Casimir bounds for a Heisenberg magnet on an infinite decorated chain of three sites per cell

Site i has spin sᵢ and spin vector Sᵢ (ħ = 1). H is the sum of h over all shifts of the site numbers by multiples of 3. Enclose the ground-state energy per cell, e₀, for
  h = 4S₁·S₃ + 2S₁·S₅ + 4S₂·S₃ + 2S₃·S₅ + S₃·S₆, with spin 5/2 on sites 1 and 3; 1/2 on site 2

Bounds are rounded outwards (lower ones down, upper ones up). Percentages come from the rounded numbers as printed.

Giving each term its own lowest eigenvalue, e₀ ≥ −231/4. Larger blocks can do better, and the addition of angular momenta solves some of them. Translates of a term count as the same term.

If the spins of two groups of sites add up to p ≥ q, the scalar product of their spin vectors is at least −q(p + 1). Allowing stars (a site with some of its neighbours), write h as the sum of the left sides in
  S₁·(S₃ + S₅) ≥ −(5/2)·4 = −10
  S₅·(S₁ + S₆) ≥ −(1/2)·6 = −3
  S₃·(S₁ + S₂) ≥ −10
  (3/2)S₃·(S₁ + S₂ + S₅) ≥ −(3/2)·(5/2)·(9/2) = −135/8
  (1/2)S₆·(S₃ + S₄ + S₅ + S₈ + S₉) ≥ −(1/2)·(5/2)·(19/2) = −95/8
The shared terms add up: 1 + 1 + 3/2 + 1/2 = 4 for S₁·S₃, S₂·S₃; 1 + 1 = 2 for S₁·S₅; 3/2 + 1/2 = 2 for S₃·S₅; (1/2)·2 = 1 for S₃·S₆. So e₀ ≥ −207/4 = −51.75.

Over all pairs of a group with total spin S, Σ Sᵢ·Sⱼ = [S(S+1) − Σ sᵢ(sᵢ+1)]/2. Allowing fully connected groups, write h as the sum of the left sides in
  2S₂·S₃ ≥ −2·(1/2)·(7/2) = −7/2
  (3/2)S₃·(S₁ + S₂) ≥ −(3/2)·(5/2)·4 = −15
  (1/2)S₆·(S₃ + S₄ + S₅ + S₉) ≥ −(1/2)·(5/2)·9 = −45/4
  2[S₁·S₃ + S₁·S₅ + S₃·S₅] ≥ 2(3/4 − 2·(35/4) − 3/4)/2 = −35/2
Here 2 + 3/2 + 1/2 = 4 for S₂·S₃; 3/2 + 1/2 + 2 = 4 for S₁·S₃; (1/2)·2 = 1 for S₃·S₆. So e₀ ≥ −189/4 = −47.25. Allowing bipartite blocks (two groups with every bond between them) gains nothing.

For an upper bound, take the state, repeated every six sites, with
  S₁ + S₂ (spin 3) and S₃ coupled to spin 1/2 up, with scalar product −10 and ⟨S₁ᶻ⟩ = 10/9, ⟨S₂ᶻ⟩ = 2/9, ⟨S₃ᶻ⟩ = −5/6
  S₄ + S₅ (spin 3) and S₆ coupled to spin 1/2 down, with scalar product −10 and ⟨S₄ᶻ⟩ = −10/9, ⟨S₅ᶻ⟩ = −2/9, ⟨S₆ᶻ⟩ = 5/6
In a group of sites at its largest spin p, Sᵢ acts as sᵢ/p times the group's spin, and an inner bond gives sᵢsⱼ. The moments follow from a rule: if spins p and q are coupled to total spin S with Sᶻ = S, the first has the mean z component [S(S+1) + p(p+1) − q(q+1)]/(2S + 2). A bond between separate factors of the state gives ⟨Sᵢᶻ⟩⟨Sⱼᶻ⟩. Two cells give e₀ ≤ [4·(−25/3) + 2·(10/9)·(−2/9) + 4·(−5/3) + 2·(−5/6)·(−2/9) + (−5/6)·(5/6) + 4·(−25/3) + 2·(−10/9)·(2/9) + 4·(−5/3) + 2·(5/6)·(2/9) + (5/6)·(−5/6)]/2 ≤ −40.8179.

Hence −47.25 ≤ e₀ ≤ −40.8179, a gap of 16% of the trial energy's depth below the spectrum's mean (at 0).